Limits on short-range order in an alloy on the pyrochlore lattice

The infinite pyrochlore lattice has sites (0,0,0), (1,1,0), (1,0,1), (0,1,1), repeated with periods (2,2,0), (2,0,2) and (0,2,2), with metric R² = x² + y² + z². A fraction θ of the sites hold solute atoms (n = 1), and the rest host atoms (n = 0). Each symmetry class of pairs has a mean P = ⟨nᵢnⱼ⟩ and a Warren–Cowley parameter α = (P − θ²)/(θ − θ²).

class | R² | example | pairs per site
1 | 2 | (0,0,0) to (1,1,0) | 3
2 | 6 | (0,0,0) to (2,−1,1) | 6
3′ | 8 | (0,0,0) to (2,2,0), a site at its midpoint | 3
4 | 10 | (0,0,0) to (−3,1,0) | 6

Bound α₄ from both sides, over all arrangements with (θ, α₁, α₂, α₃′) = (1/4, −0.25, −0.15, 0.3), (2/5, 0.75, 0.5, 0.7), (1/6, 0.05, −0.2, −0.2), (1/6, −0.05, 0.1, 0.05) or (1/4, 0.35, −0.2, −0.3).

An inequality that holds in every state of a small cluster can be averaged over all the cluster's symmetry images. That makes it a linear constraint on the moments (θ, P₁, P₂, P₃′, P₄) in any configuration, periodic or not. Below, a, b, c, … are the values on a cluster's sites, in order, and brackets give the classes of their pairs. Coexisting domains of periodic structures attain any weighted mean of their moments.

For (1/4, −0.25, −0.15, 0.3), P = (1 + 3α)/16.
Trivially P₁ ≥ 0, so α₁ ≥ −1/3. Let I be solute atoms only where x − y + z ≡ 2 mod 4 (4-site cell, space group R-3m), with moments (1/4, 0, 0, 1/4, 0). Pure I attains it.
On the pair a (0,0,0), b (1,1,0) [in class 1], L₁ = ⟨b(1−a)⟩ = θ − P₁ ≥ 0.
P₁ = θ − L₁ ≤ 1/4, so α₁ ≤ 1. Let II be the pure host, with moments (0, 0, 0, 0, 0). Let III be the pure solute, with moments (1, 1, 1, 1, 1). The mixture (3/4) II + (1/4) III attains it.

Now fix α₁ = −0.25, so that P₁ = 1/64.
Trivially P₂ ≥ 0, so α₂ ≥ −1/3. Let IV be solute atoms only at (2,0,−2), (0,2,−2), (−1,−1,0), (0,0,0), (3,−2,1), (4,1,1), (−2,3,1), (1,4,1), (3,1,2), (1,3,2), (0,−1,3), (−1,0,3), with periods (4,4,4), (4,−4,4), (−4,4,4) (64-site cell, space group I-43m), with moments (3/16, 1/32, 0, 0, 1/32). Let V be solute atoms only where z ≡ 0 mod 3 (12-site cell, space group I4₁/amd), with moments (1/3, 1/9, 0, 1/9, 2/9). The mixture (3/22) IV + (67/88) I + (9/88) V attains it.
On the triangle a (0,0,0), b (1,1,0), c (2,−1,1) [ab in class 1; ac, bc in 2], the integer N = a+b−c has ⟨N⟩ = θ and ⟨N²⟩ = 3θ + 2P₁ − 4P₂, so N(N−1) ≥ 0 gives L₂ = θ + P₁ − 2P₂ ≥ 0.
P₂ = (θ + P₁ − L₂)/2 ≤ 17/128, so α₂ ≤ 3/8. Let VI be solute atoms only at (0,0,0), (3,2,1), (1,3,2), (2,1,3), with periods (4,0,0), (0,4,0), (0,0,4) (16-site cell, space group P4₃32), with moments (1/4, 0, 1/8, 0, 0). The mixture (3/64) II + (15/16) VI + (1/64) III attains it.

Now fix α₂ = −0.15, so that P₁ = 1/64 and P₂ = 11/320.
On a (2,1,−1), b (1,2,−1), c (0,0,0), d (1,1,0), e (2,2,0), f (1,0,1), g (0,1,1) [ab, ad, ae, bd, be, cd, cf, cg, de, df, dg, fg in 1; ac, af, bc, bg, ef, eg in 2; ag, bf, ce in 3′], N = a+b+c+d+e+f+g has ⟨N⟩ = 7θ and ⟨N²⟩ = 7θ + 24P₁ + 12P₂ + 6P₃′, so (N−1)(N−2) ≥ 0 gives L₃ = 1 − 7θ + 12P₁ + 6P₂ + 3P₃′ ≥ 0.
P₃′ = (7θ + L₃ − 1 − 12P₁ − 6P₂)/3 ≥ 19/160, so α₃′ ≥ 3/10. Let VII be solute atoms only where 3x + z ≡ 1, 3 mod 8 (16-site cell, space group Pmmn), with moments (1/4, 1/24, 0, 1/12, 1/24). The mixture (7/20) I + (11/40) VI + (3/8) VII attains it.
On a (2,1,−1), b (0,0,0), c (2,2,0), d (1,0,1), e (0,1,1) [ac, bd, be, de in 1; ab, ad, cd, ce in 2; ae, bc in 3′], N = b+d+e−a−c has ⟨N⟩ = θ and ⟨N²⟩ = 5θ + 8P₁ − 8P₂ − 4P₃′, so N(N−1) ≥ 0 gives L₄ = θ + 2P₁ − 2P₂ − P₃′ ≥ 0.
P₃′ = θ + 2P₁ − 2P₂ − L₄ ≤ 17/80, so α₃′ ≤ 4/5. Let VIII be solute atoms only where y ≡ 0 mod 2 (4-site cell, space group Imma), with moments (1/2, 1/6, 1/6, 1/2, 1/6). The mixture (3/32) II + (53/80) I + (3/20) VI + (3/32) VIII attains it.

Now fix α₃′ = 0.3, so that P₁ = 1/64, P₂ = 11/320 and P₃′ = 19/160.
On a (0,−1,−1), b (−1,0,−1), c (2,1,−1), d (1,2,−1), e (−1,−1,0), f (0,0,0), g (1,1,0), k (2,2,0), l (2,−1,1), m (1,0,1), o (0,1,1), p (−1,2,1), r (1,−1,2), s (2,0,2), t (−1,1,2), u (0,2,2), add these lines, whose means follow the arrows:
  −2(a + b + c + d + e + k + l + p + r + s + t + u) − 9(f + g + m + o) → −60θ
  9(fg + fm + fo + gm + go + mo) + 2(af + bf + cg + dg + ef + gk + lm + mr + ms + op + ot + ou) + ab + ae + be + cd + ck + dk + lr + ls + pt + pu + rs + tu → 90P₁
  2(ag + am + bg + bo + cf + cm + df + do + em + eo + fl + fp + fr + ft + gl + gp + gs + gu + km + ko + mt + mu + or + os) → 48P₂
  2(ao + bm + co + dm + eg + fk + fs + fu + gr + gt + lo + mp) → 24P₃′
  ad + ar + bc + bt + cs + du + el + ep + kl + kp + ru + st → 12P₄
Over 2¹⁶ states the least sum is −9, so L₅ = 3 − 20θ + 30P₁ + 16P₂ + 8P₃′ + 4P₄ ≥ 0.
P₄ = (20θ + L₅ − 3 − 30P₁ − 16P₂ − 8P₃′)/4 ≥ 1/128, so α₄ ≥ −7/24. Let IX be solute atoms only at (1,1,0), (0,1,1), (2,3,1), (1,3,2), with periods (2,0,2), (2,4,−2), (−2,4,2) (16-site cell, space group Cmcm), with moments (1/4, 1/24, 1/24, 0, 1/24). The mixture (19/40) I + (3/20) VI + (3/8) IX only reaches −1/4.
On a cluster of 10 sites, optimized weights (not listed), checked on all 2¹⁰ states, give L₆ = 1 − 3θ + 12P₁ + 6P₂ − 6P₄ ≥ 0.
P₄ = (1 − 3θ + 12P₁ + 6P₂ − L₆)/6 ≤ 103/960, so α₄ ≤ 43/180. Let X be solute atoms only at (0,0,0), (1,4,1), with periods (2,0,2), (0,2,2), (2,2,−4) (8-site cell, space group C2/c), with moments (1/4, 0, 1/24, 1/6, 1/12). Let XI be solute atoms only at (1,−2,−1), (2,1,−1), (0,3,−1), (0,0,0), (4,0,0), (−2,2,0), (3,−2,1), (−2,−1,1), (3,2,1), (0,5,1), (1,−1,2), (0,2,2), (2,4,2), (−1,0,3), (2,1,3), (1,0,5), with periods (4,4,4), (4,−4,4), (−4,4,4) (64-site cell, space group R3), with moments (1/4, 0, 9/128, 7/64, 3/32). Let XII be solute atoms only at (0,1,−3), (1,3,−2), (0,0,0), (1,1,0), (0,5,1), (−1,0,3), (0,3,3), (0,2,6), with periods (2,−2,0), (4,4,0), (2,2,8) (32-site cell, space group C2), with moments (1/4, 1/48, 1/32, 5/48, 5/48). The mixture (51/220) X + (1/55) XI + (3/4) XII only reaches 43/220. These bounds on α₄ span 40% of a lone pair's range, −1/3 to 1.

For (2/5, 0.75, 0.5, 0.7), P = (4 + 6α)/25, so P₁ = 17/50, P₂ = 7/25 and P₃′ = 41/125.
On (3,−1,0), (0,0,0), (1,0,1) [bc in 1; ac in 2; ab in 4], (a+b−c)(a+b−c−1) ≥ 0 gives L₇ = θ − P₁ − P₂ + P₄ ≥ 0.
P₄ = P₁ + P₂ + L₇ − θ ≥ 11/50, so α₄ ≥ 1/4. Let XIII be solute atoms only where x + y − z ≡ 0 mod 8 (8-site cell, space group R-3m), with moments (3/8, 1/4, 1/8, 1/4, 0). Let XIV be solute atoms only where x + y − z ≡ 0, 6 mod 8 (8-site cell, space group R3m), with moments (1/2, 3/8, 1/4, 1/4, 1/8). The mixture (39/125) II + (48/125) XIII + (12/125) XIV + (26/125) III attains it.
On a (2,0,−2), b (0,2,−2), c (0,−1,−1), d (−1,0,−1), e (3,0,−1), f (2,1,−1), g (1,2,−1), k (0,3,−1), l (0,0,0), m (1,1,0), o (2,2,0), p (2,−1,1), r (1,0,1), s (0,1,1), t (−1,2,1), u (3,2,1), v (2,3,1), w (2,0,2), β (0,2,2), add:
  6(f + g + l + o + r + s) → 36θ
  −2(af + bg + cl + dl + ef + fg + fo + gk + go + lr + ls + ou + ov + pr + rs + rw + st + sβ) − 4(fm + gm + lm + mo + mr + ms) → −60P₁
  4(fl + fr + gl + gs + or + os) + 2(am + bm + cm + dm + em + km + mp + mt + mu + mv + mw + mβ) + ag + bf + cr + ds + eo + fu + gv + ko + lp + lt + rβ + sw → 60P₂
  −(ao + bo + cs + dr + eg + fk + fv + gu + lw + lβ + ps + rt) − 4(fs + gr + lo) → −24P₃′
  ad + ap + bc + bt + ce + dk + ew + kβ + pu + tv + uβ + vw − 2(ar + bs + cg + df + el + fw + gβ + kl + op + ot + rv + su) → −12P₄
Over 2¹⁹ states the least sum is 0, so L₈ = 3θ − 5P₁ + 5P₂ − 2P₃′ − P₄ ≥ 0.
P₄ = 3θ − 5P₁ + 5P₂ − 2P₃′ − L₈ ≤ 61/250, so α₄ ≤ 7/20. Let XV be solute atoms only at (0,0,0), (3,3,0), (3,0,3), (0,3,3), with periods (4,0,0), (0,4,0), (0,0,4) (16-site cell, space group P-43m), with moments (1/4, 1/8, 0, 0, 1/8). The mixture (36/125) II + (12/125) XV + (48/125) XIII + (29/125) III attains it. These bounds on α₄ span 6.0% of a lone pair's range, −2/3 to 1. They rule out α₄ = 0.

For (1/6, 0.05, −0.2, −0.2), P = (1 + 5α)/36, so P₁ = 5/144, P₂ = 0 and P₃′ = 0.
Trivially P₄ ≥ 0, so α₄ ≥ −1/5. Let XVI be solute atoms only at (0,0,0), (5,1,0), (3,3,0), (1,5,0), (1,0,1), (0,1,1), with periods (2,2,4), (−2,4,2), (4,4,−4) (36-site cell, space group P31m), with moments (1/6, 1/36, 0, 0, 0). Let XVII be solute atoms only at (0,0,0), (1,1,0), (1,0,1), (0,1,1), with periods (4,2,−2), (4,−2,2), (2,4,2) (24-site cell, space group Cm), with moments (1/6, 1/12, 0, 0, 0). The mixture (7/8) XVI + (1/8) XVII attains it.
On a (0,−1,−1), b (3,0,−1), c (2,1,−1), d (3,−1,0), e (0,0,0), f (2,2,0), g (2,−1,1), k (0,1,1), l (3,2,1), m (2,0,2), o (3,1,2), p (0,2,2), add:
  b + d + l + o → 4θ
  2ek + ae + bd + kp + lo → 6P₁
  ce + eg + fk + km → 4P₂
  ak + ck + ef + em + ep + gk → 6P₃′
  −(ab + ad + be + bm + co + de + df + gl + kl + ko + lp + op) → −12P₄
  af + am + cp + gp − (bk + dk + el + eo) → 0, in a further class 5, with R² = 14
Over 2¹² states the least sum is 0, so L₉ = 2θ + 3P₁ + 2P₂ + 3P₃′ − 6P₄ ≥ 0.
P₄ = (2θ + 3P₁ + 2P₂ + 3P₃′ − L₉)/6 ≤ 7/96, so α₄ ≤ 13/40. Let XVIII be solute atoms only where 3y + 4z ≡ 0, 9 mod 12 (24-site cell, space group C222), with moments (1/6, 1/36, 0, 0, 5/72). The mixture (1/24) II + (7/8) XVIII + (1/12) XV only reaches 5/16. These bounds on α₄ span 44% of a lone pair's range, −1/5 to 1.

For (1/6, −0.05, 0.1, 0.05), P = (1 + 5α)/36, so P₁ = 1/48, P₂ = 1/24 and P₃′ = 5/144.
Trivially P₄ ≥ 0, so α₄ ≥ −1/5. The mixture (29/117) II + (17/52) XVI + (43/468) I + (67/234) VI + (11/234) XIII attains it.
On a cluster of 16 sites, optimized weights (not listed), checked on all 2¹⁶ states, give L₁₀ = 94θ + 128P₁ − 46P₂ + 77P₃′ − 236P₄ ≥ 0.
P₄ = (94θ + 128P₁ − 46P₂ + 77P₃′ − L₁₀)/236 ≤ 2749/33984, so α₄ ≤ 361/944. Let XIX be solute atoms only at (0,0,0), (2,2,0), (−1,3,0), (1,5,0), (0,−1,3), (3,0,3), (−2,1,3), (1,2,3), with periods (4,4,0), (4,−4,0), (2,0,6) (48-site cell, space group C2/c), with moments (1/6, 0, 0, 1/18, 1/12). Let XX be solute atoms only where 3x + 5y − z ≡ 0, 2, 10, 12, 18 mod 24 (24-site cell, space group C2/m), with moments (3/8, 1/12, 7/36, 1/36, 5/36). Let XXI be solute atoms only at (0,0,0), (1,1,0), (2,0,2), (3,1,2), (1,2,3), (0,3,3), (1,0,5), (0,1,5), with periods (4,0,0), (0,4,0), (2,2,4) (16-site cell, space group I-42d), with moments (1/2, 1/6, 1/3, 1/6, 1/4). Let XXII be solute atoms only at (0,0,0), (1,1,0), (−2,2,0), (−1,3,0), (1,0,1), (0,1,1), (3,2,1), (2,3,1), (0,−2,2), (−2,0,2), (3,1,2), (1,3,2), (0,−1,3), (−1,0,3), (2,1,3), (1,2,3), with periods (4,4,0), (4,0,4), (0,4,4) (32-site cell, space group F-43m), with moments (1/2, 1/4, 1/4, 0, 1/4). The mixture (11/40) II + (13/25) XIX + (9/50) XX + (1/200) XXI + (1/50) XXII only reaches 337/1000. These bounds on α₄ span 49% of a lone pair's range, −1/5 to 1.

For (1/4, 0.35, −0.2, −0.3), P = (1 + 3α)/16, so P₁ = 41/320, P₂ = 1/40 and P₃′ = 1/160.
On a cluster of 18 sites, optimized weights (not listed), checked on all 2¹⁸ states, give L₁₁ = 18 − 47θ − 92P₁ + 93P₂ + 100P₃′ + 75P₄ ≥ 0.
P₄ = (47θ + 92P₁ + L₁₁ − 18 − 93P₂ − 100P₃′)/75 ≥ 69/2000, so α₄ ≥ −56/375. Let XXIII be solute atoms only at (0,0,0), (1,1,0), (1,0,1), (0,1,1), with periods (4,0,0), (0,4,0), (2,2,4) (16-site cell, space group I-42m), with moments (1/4, 1/8, 0, 0, 1/12). Let XXIV be solute atoms only at (0,0,0), (1,1,0), (1,0,1), (0,1,1), with periods (2,0,2), (2,4,−2), (−2,4,2) (16-site cell, space group Amm2), with moments (1/4, 7/48, 1/24, 1/24, 1/48). Let XXV be solute atoms only at (0,0,0), (3,3,0), (1,0,1), (0,1,1), (3,2,1), (2,3,1), (0,−2,2), (1,−1,2), (−2,0,2), (−1,1,2), (0,−1,3), (−1,0,3), with periods (4,4,0), (4,0,4), (0,4,4) (32-site cell, space group F-43m), with moments (3/8, 3/16, 1/8, 0, 1/8). The mixture (9/40) XVII + (19/40) XXIII + (3/20) XXIV + (3/20) XXV only reaches −1/180.
On (3,−1,0), (0,0,0), (2,2,0) [bc in 3′; ab, ac in 4], (b+c−a)(b+c−a−1) ≥ 0 gives L₁₂ = θ + P₃′ − 2P₄ ≥ 0.
P₄ = (θ + P₃′ − L₁₂)/2 ≤ 41/320, so α₄ ≤ 7/20. The mixture (3/32) II + (33/40) XV + (3/40) XXII + (1/160) III attains it. These bounds on α₄ span 37% of a lone pair's range, −1/3 to 1.

The searches whose results were kept took 5 s.